Choosing moments to bound the energy of an eight-site piece of the triangular lattice in the Hubbard model

The sites, with one orbital each, lie on a triangular grid:

 1   2   3
   4   5
 6   7   8

The 13 nearest-neighbour bonds are 1–2–3, 4–5, 6–7–8, 1–4, 2–4, 2–5, 3–5, 4–6, 4–7, 5–7 and 5–8. The Hamiltonian is H = −t Σ hᵢⱼ + U Σ nᵢ↑nᵢ↓, where hᵢⱼ = Σσ (c†ᵢσ cⱼσ + h.c.) hops along a bond. Here t = 1 and U = 2, so energies are in units of t.

E₀ is the lowest energy of this finite lattice model with four electrons. Which of 11 families of constraints raise a lower bound on it most cheaply?

Bounds are rounded outwards (lower ones down, upper ones up), and in the table of candidates, shares between 1.5% and 2% are rounded down. Unless stated otherwise, gaps and percentages come from the printed numbers.

The one-electron levels are −3.646, −1.414, −1, 0, 1, 1.414, 1.646 and 2, so four free electrons close a shell below a gap of 0.414, at a total of −10.12. With the interaction, the best determinant found, which breaks spin symmetry with |n↑ − n↓| up to 0.23, gives E₀ ≤ −9.0394, and a Lanczos vector of spin 0 over 784 determinants gives E₀ ≤ −9.2277. Their difference, 0.1883, serves as the correlation energy.

A ground state makes the matrix ⟨A†B⟩ positive semidefinite for A, B in any list of operators, and has ⟨A†(Σnᵢ − 4)⟩ = 0, so the least ⟨H⟩ under these conditions is a lower bound. The first list has 1, cᵢσ, nᵢ, nᵢ↑nᵢ↓, cᵢ↑cᵢ↓, the spins Sᵢ and their adjoints. Averaging over spin rotations and the four permutations of the sites that preserve H leaves 71 unknown moments, and the bound is −10.1200, which up to rounding is no better than dropping the interaction. No state has the optimal moments found. They make site 2 empty, single and double with probabilities p₀ = 0.189, p₁ = 0.811 and p₂ = 0.000, for which Cauchy–Schwarz limits √(⟨h₁₂⟩² + ⟨h₂₃⟩² + ⟨h₂₄⟩² + ⟨h₂₅⟩²) to √(8p₁)(√p₀ + √p₂) = 1.11, yet they have √(1.085² + 1.085² + 0.756² + 0.756²) = 1.87.

At site 2 the equations of motion are
  [c₂↑, H] = −c₁↑ − c₃↑ − c₄↑ − c₅↑ + 2n₂↓c₂↑,
  [n₂↓c₂↑, H] = 2n₂↓c₂↑ − (n₂↓c₁↑ − S⁻₂c₁↓ + c†₁↓c₂↑c₂↓) − (n₂↓c₃↑ − S⁻₂c₃↓ + c†₃↓c₂↑c₂↓) − (n₂↓c₄↑ − S⁻₂c₄↓ + c†₄↓c₂↑c₂↓) − (n₂↓c₅↑ − S⁻₂c₅↓ + c†₅↓c₂↑c₂↓).
They suggest some of these 11 candidates, each taken together with adjoints, spin-rotated images and i ↔ j:
- Hubbard operators: nᵢ↓cᵢ↑ on the 8 sites
- hops: Σσ c†ᵢσ cⱼσ on the 13 bonds
- spin-flip hops: c†ᵢ↑cⱼ↓ on the 13 bonds
- spin-dressed electrons: Sᶻᵢcⱼ↑ + S⁻ᵢcⱼ↓ on the 13 bonds
- pair-dressed holes: c†ⱼ↓cᵢ↑cᵢ↓ on the 13 bonds
- spin-3/2 operators: S⁺ᵢcⱼ↓ on the 13 bonds
- exchange operators: Sᵢ·Sⱼ on the 13 bonds
- distant spin dressings: Sᶻᵢcₖ↑ + S⁻ᵢcₖ↓ on the 13 pairs i, k two bonds apart
- distant charge dressings: nᵢcₖ↑ on the 13 pairs i, k two bonds apart
- two-site density matrices: ρ ⪰ 0 on the 13 bonds
- three-site density matrices: ρ ⪰ 0 on the 24 connected triples

Each round tries every candidate left. The table gives the share of the remaining gap that it closes, and in brackets the moments that it adds. Of those that close at least 2% and a third of the round's largest share, the best per added moment is kept. A row ends when its family is kept. We stop after six rounds. Figures for sets whose bounds aren't printed use unrounded values.

candidate | round 1 | round 2 | round 3 | round 4 | round 5 | round 6
Hubbard operators | 60% (25)
hops | 6% (95) | <0.1% (88) | 15% (78) | 4% (78) | 5% (56) | 6% (38)
spin-flip hops | 1% (75) | 0% (68) | 4% (54) | 1.9% (54) | 1.9% (32) | 0% (32)
spin-dressed electrons | 0% (130) | 75% (149)
pair-dressed holes | 44% (119) | 30% (151) | 29% (227) | 40% (227)
spin-3/2 operators | 0% (115) | 0% (107) | 16% (41) | 7% (41) | 3% (41) | 0% (41)
exchange operators | 0% (59) | 0% (59) | 0.1% (54) | 0% (54) | 0% (54) | 0% (25)
distant spin dressings | 0% (130) | 61% (151) | 52% (250) | 44% (250) | 44% (319) | 51% (301)
distant charge dressings | 0% (126) | 32% (147) | 18% (268) | 12% (268) | 19% (378) | 18% (333)
two-site density matrices | 19% (11) | 12% (0) | 21% (0)
three-site density matrices | 65% (463) | 56% (440) | 58% (362) | 47% (362) | 45% (284)

round | added | moments | largest block | seconds for the kept set | E₀ ≥ | gap/correlation energy
1 | Hubbard operators | 96 | 6 | 0.07 | −9.5851 | 190%
2 | spin-dressed electrons | 245 | 13 | 0.2 | −9.3175 | 48%
3 | two-site density matrices | 245 | 13 | 0.2 | −9.2989 | 38%
4 | pair-dressed holes | 472 | 20 | 0.5 | −9.2702 | 23%
5 | three-site density matrices | 756 | 20 | 0.9 | −9.2509 | 12%
6 | distant spin dressings | 1057 | 27 | 2.7 | −9.2391 | 6.1%

The spin-dressed electrons work together with the Hubbard operators: they raise the bound by under 0.001 in round 1, but by 0.2676 in round 2. Once the spin-dressed electrons are in, the gain from distant spin dressings falls from 0.217 to 0.047. Leaving one family out of the final set multiplies its gap by 2.5 (Hubbard operators), 5.8 (spin-dressed electrons), 1.00 (two-site density matrices), 1.94 (pair-dressed holes), 2.1 (three-site density matrices) and 2.0 (distant spin dressings).

Here are some uncertified moments of the optima found, beside the symmetry-averaged trial state's. Spin correlations are left out where the energy needn't fix them yet.

moment | round 1 | round 2 | round 6 | trial state
⟨n₁⟩ | 0.414 | 0.418 | 0.416 | 0.413
⟨n₂⟩ | 0.606 | 0.665 | 0.693 | 0.703
⟨n₄⟩ | 0.565 | 0.499 | 0.476 | 0.470
⟨n₁↑n₁↓⟩ | 0.005 | 0.011 | 0.016 | 0.018
⟨n₂↑n₂↓⟩ | 0.017 | 0.078 | 0.092 | 0.096
⟨n₄↑n₄↓⟩ | 0.029 | 0.040 | 0.041 | 0.041
⟨h₁₂⟩ | 0.858 | 0.983 | 1.021 | 1.036
⟨h₁₄⟩ | 0.693 | 0.555 | 0.504 | 0.490
⟨h₂₄⟩ | 0.728 | 0.721 | 0.726 | 0.725
⟨h₄₅⟩ | 0.694 | 0.846 | 0.899 | 0.911
⟨S₁·S₂⟩ | – | −0.104 | −0.117 | −0.123
⟨S₁·S₄⟩ | – | −0.025 | −0.024 | −0.021
⟨S₂·S₄⟩ | – | −0.064 | −0.057 | −0.056
⟨S₄·S₅⟩ | – | −0.071 | −0.089 | −0.090

With the multipliers checked in interval arithmetic, the families kept give −9.2391 ≤ E₀ ≤ −9.2277. For other values of U, here is the bracket with the first list and Hubbard operators, and the share of it that one more family closes.

U | −8 | −2 | 1 | 4 | 8 | 16
E₀ ≤ | −19.400 | −11.565 | −9.618 | −8.678 | −8.070 | −7.558
E₀ ≥ | −20.103 | −11.884 | −9.748 | −9.405 | −9.171 | −8.941
hops | 0% | 0% | 0% | 1% | 1% | 0%
spin-flip hops | 0% | 0% | 0% | 0% | 0% | 0%
spin-dressed electrons | 13% | 40% | 76% | 71% | 67% | 66%
pair-dressed holes | 18% | 18% | 37% | 25% | 19% | 12%
spin-3/2 operators | 0% | 0% | 0% | 0% | 0% | 0%
exchange operators | 0% | 0% | 0% | 0% | 0% | 0%
distant spin dressings | 8% | 34% | 64% | 53% | 39% | 24%
distant charge dressings | 14% | 29% | 42% | 24% | 17% | 11%
two-site density matrices | 4% | 4% | 17% | 11% | 9% | 6%
three-site density matrices | 25% | 26% | 55% | 56% | 57% | 57%